Anticommutation bounds for the Kitaev model in a field on a 12-site fragment of the square lattice

With Pauli matrices X, Y, Z on 12 sites, H is the sum of
2XᵢXⱼ on i–j = 3–7, 4–8, 5–9, 6–10
3YᵢYⱼ on i–j = 2–3, 6–7, 10–11
ZᵢZⱼ on i–j = 1–2, 3–4, 5–6, 7–8, 9–10, 11–12
−Zᵢ on every site
Bound its lowest eigenvalue E₀.

Bounds, including those on the stars' eigenvalues, are rounded outwards (lower ones down, upper ones up). Percentages come from the printed bounds.

The 25 terms alone give E₀ ≥ −4×2 − 3×3 − 18×1 = −35. If strings P anticommute in pairs, (Σ cP)² = Σ c². Split H into such groups, and add up their minima:
  2X₃X₇ + 3Y₂Y₃ + Z₃Z₄ ≥ −√14
  2X₄X₈ − Z₄ ≥ −√5
  2X₅X₉ − Z₅ ≥ −√5
  2X₆X₁₀ + 3Y₆Y₇ − Z₆ ≥ −√14
  3Y₁₀Y₁₁ + Z₁₁Z₁₂ ≥ −√10
  the 13 terms left, one by one, ≥ −13
So E₀ ≥ −2×√14 − 2×√5 − √10 − 13×1 ≥ −28.118.

Halving some terms between two groups does better:
  X₃X₇ + 1.5Y₂Y₃ − Z₃ ≥ −√4.25
  X₃X₇ + 1.5Y₆Y₇ − Z₇ ≥ −√4.25
  X₄X₈ + Z₇Z₈ ≥ −√2
  X₄X₈ − Z₈ ≥ −√2
  X₅X₉ − Z₅ ≥ −√2
  X₅X₉ − Z₉ ≥ −√2
  X₆X₁₀ + 1.5Y₆Y₇ − Z₆ ≥ −√4.25
  X₆X₁₀ + 1.5Y₁₀Y₁₁ − Z₁₀ ≥ −√4.25
  1.5Y₂Y₃ − Z₂ ≥ −√3.25
  1.5Y₁₀Y₁₁ − Z₁₁ ≥ −√3.25
  the 8 terms left, one by one, ≥ −8
So E₀ ≥ −4×√4.25 − 4×√2 − 2×√3.25 − 8×1 ≥ −25.509.

Or split H into stars, each with the field on a site and half of each of its bonds. Their lowest eigenvalues are at least −1.5 for {1,12}, −2.122 for {2,11}, −2.346 for {3,6,7,10} and −1.803 for {4,5,8,9}, so E₀ ≥ −23.84.

From above, take a stabilizer state with Z₁ = Z₄ = Z₅ = Z₈ = Z₉ = Z₁₂ = +1 and Y₂Y₃ = Y₆Y₇ = Y₁₀Y₁₁ = −1. The other 16 terms average 0, as each anticommutes with one of these (X₃X₇ with Y₂Y₃, X₄X₈ with Z₄, X₅X₉ with Z₅, X₆X₁₀ with Y₆Y₇, Z₁Z₂ with Y₂Y₃, Z₃Z₄ with Y₂Y₃, Z₅Z₆ with Y₆Y₇, Z₇Z₈ with Y₆Y₇, …). So E₀ ≤ −3×3 − 6×1 = −15.

A Lanczos vector on 4096 states certifies E₀ ≤ −17.64179. Relative to that upper bound, the groups are 45% off, the stars 35% and the stabilizer state 15%. A moment bound minimizes ⟨H⟩ requiring only ⟨O†O⟩ ≥ 0, for O in the span of 1 and:
  the 36 single Paulis (62 moments after symmetry): E₀ ≥ −24.800, 41% off
  the 25 terms, knowing only which anticommute (Lovász): E₀ ≥ −23.420, 33% off
  the terms, with their true products (144 moments): E₀ ≥ −18.006, 2.1% off
  + all strings on a site or bond (488 moments, 0.2 s): E₀ ≥ −17.810, 0.95% off
  + products of touching terms (612 moments, 0.4 s): E₀ ≥ −17.6473, 0.031% off
  + products of any two terms (3777 moments, 34 s): E₀ ≥ −17.64180, <0.001% off

Uncertified means of each type of term:
term | Lovász | last relaxation | a ground state
XX | −0.530 | −0.566 | −0.566
YY | −0.577 | −0.896 | −0.896
ZZ | −0.756 | −0.009 | −0.009
Z | 0.787 | 0.416 | 0.416